Is there a complete gap above band 2 of a hexagonal lattice with plane group p6?

An atom in the infinite continuum has H = −∇² + V with

V = 0.6 [cos x + cos y + cos(x − y)] + 0.3 [cos 2x + cos 2y + cos(2x − 2y)] − 0.4 [cos(3x − 2y) + cos(2x + y) + cos(x − 3y)].

The coordinates are the phases bᵢ·r of the cell's reciprocal basis, so ∇² = ∂x² + ∂x∂y + ∂y², with energies in units of ħ²b₁²/2m. Reciprocal vectors G = (h, j) have integer entries, and |G|² = h² + hj + j². Bound Δ = min E₃(k) − max E₂(k), over the whole Brillouin zone of the primitive cell.

Bounds are rounded outwards (lower ones down, upper ones up), and squared distances are rounded up. Percentages and bounds on Δ come from the printed numbers, unless marked “before rounding” or “by slope”.

Term by term V ≥ −(0.6×3 + 0.3×3 + 0.4×3) = −3.9, and subdividing the cell proves V ≥ v = −1.73. Treated as separate oscillators (uncertified), the wells give no gap above band 2, to the digits shown.

well at (in units of π) | per primitive cell | V | curvatures κ | quanta √(2κ) | lowest level
(0.90, 0.34) | 6 | −1.72 | 3.77, 5.33 | 2.75, 3.26 | 1.29
(0, 0) | 1 | 1.50 | 1.50, 1.50 | 1.73, 1.73 | 3.23

Symmetry and time reversal leave 1/6 of the zone, a triangle with corners Γ = (0, 0), K′ = (2/3, −1/3) and K = (1/3, 1/3), where |k|² ≤ 1/3. Plane waves up to a cutoff give upper bounds. On the rest H(k) ≥ d(G) = (|G| − |k|max)² − 1.73. If every d exceeds 0.8, subtracting Σ V|G⟩⟨G|V/(d − 0.8) over them (Schur) gives a lower matrix, whose levels below 0.8 are lower bounds at every k. Where a coarse search puts the edges, the two matrices give:

G² up to | waves | least d | E₂ at Γ | E₃ at K′
3 | 13 | (√4 − 0.577)² − 1.73 ≈ 0.3 | ≤ 0.236, no lower bound | ≤ 0.509, no lower bound
4 | 19 | (√7 − 0.577)² − 1.73 ≈ 2.5 | [0.166, 0.234] | [0.328, 0.473]
13 | 55 | (√16 − 0.577)² − 1.73 ≈ 10.0 | [0.20766, 0.20780] | [0.4186, 0.4199]
27 | 97 | (√28 − 0.577)² − 1.73 ≈ 20.5 | [0.207705, 0.207729] | [0.418941, 0.418968]

With 97 waves, the symmetry points and corners show that Δ ≤ 0.419 − 0.207 = 0.212:

k | levels for V = 0 | lower bands, roughly | E₂ | E₃
Γ | 0, 1 (×6) | −0.35 | [0.207, 0.208] | [0.717, 0.718]
M = (1/2, 0) | 1/4 (×2), 3/4 (×2) | −0.22 | [−0.070, −0.069] | [0.545, 0.546]
K′ | 1/3 (×3) | −0.15 | [−0.146, −0.145] | [0.418, 0.419]

In between, use that H(k) − |k|² is affine in k. Cut the domain into six cells and freeze the two lowest states of each centre. Their top Ritz value is at least E₂ and convex in k, so the corners prove E₂ ≤ 0.223:

corners | top Ritz value there
Γ, (1/12, −1/24), (1/12, 1/12) | 0.223, 0.203, 0.180
(1/12, −1/24), (1/6, −1/12), (1/12, 1/12) | 0.202, 0.170, 0.181
(1/12, 1/12), (1/6, −1/12), (1/6, 1/6) | 0.163, 0.205, 0.078
(1/6, −1/12), (1/3, −1/6), (1/6, 1/6) | 0.179, 0.085, 0.123
(1/6, 1/6), (1/3, −1/6), K | 0.065, 0.178, −0.072
(1/3, −1/6), K′, K | 0.098, −0.034, 0.075

For E₃, cut the domain afresh, and in each cell add to the lower matrix a large multiple of the projector on the centre's two lowest states. That has rank two, so the least eigenvalue μ is still at most E₃. For any point c, μ − |k − c|² is concave in k, so its least value at the corners bounds the whole cell. With rounded entries this gives E₃ ≥ 0.376:

corners | μ there | c | squared distance to c | least difference
Γ, (1/3, −1/6), (1/6, 1/6) | 0.644, 0.511, 0.511 | (0.25, 0) | 0.063, 0.021, 0.021 | 0.490
(1/6, 1/6), (1/3, −1/6), (1/3, 1/12) | 0.503, 0.481, 0.519 | (0.27, −0.04) | 0.033, 0.013, 0.028 | 0.468
(1/6, 1/6), (1/3, 1/12), K | 0.525, 0.504, 0.391 | K | 0.084, 0.063, 0 | 0.391
(1/3, −1/6), (1/2, 0), (1/3, 1/12) | 0.489, 0.543, 0.507 | (0.33, −0.08) | 0.008, 0.049, 0.028 | 0.479
(1/3, −1/6), K′, (1/2, 0) | 0.514, 0.386, 0.504 | K′ | 0.084, 0, 0.084 | 0.386
(1/3, 1/12), (1/2, 0), K | 0.516, 0.518, 0.376 | K | 0.063, 0.084, 0 | 0.376

Conversely, E₂ ≥ 0.207705 at Γ and E₃ ≤ 0.418968 at K′, so Δ ≤ 0.211263. The slack is the distance to that, as a share of its size. Now bisect the worst cell repeatedly, each half keeping its parent's bound if that is better. Here the corner values and distances aren't rounded. For comparison, the last column uses only that √(E + 1.73) has slope at most 1 in k, with at least as many cells.

cells | max E₂ ≤ | min E₃ ≥ | Δ ≥ | slack | time | Δ ≥, by slope
1 + 1 | 0.393 | 0.229 | −0.164 | 178% | 10 ms | −1.334
6 + 6 | 0.223 | 0.376 | 0.153 | 28% | 79 ms | −0.642
24 + 24 | 0.20773 | 0.41832 | 0.21059 | 0.32% | 0.3 s | −0.175
24 + 100 | 0.207730 | 0.418941 | 0.211211 | 0.025% | 0.95 s | 0.091

So 0.211211 ≤ Δ ≤ 0.211263, and the gap is complete. Before rounding, the cutoff's uncertainty in the two levels behind the upper bound makes up 97% of this interval. Discarding the cells whose bounds rule them out puts the maximum within 0.0091 of Γ and the minimum within 0.0091 of K′, up to symmetry, so the gap is indirect.

The same proof at other depths gives:

V scaled by | max E₂ | min E₃ | Δ
0.25 | [0.809, 0.810] | [0.445, 0.446] | [−0.365, −0.363]
0.5 | [0.613, 0.614] | [0.487, 0.488] | [−0.127, −0.125]
0.75 | [0.412, 0.413] | [0.473, 0.474] | [0.060, 0.062]
1 | [0.207705, 0.207730] | [0.418941, 0.418968] | [0.211211, 0.211263]

The gap opens between 0.5 and 0.75 times this depth.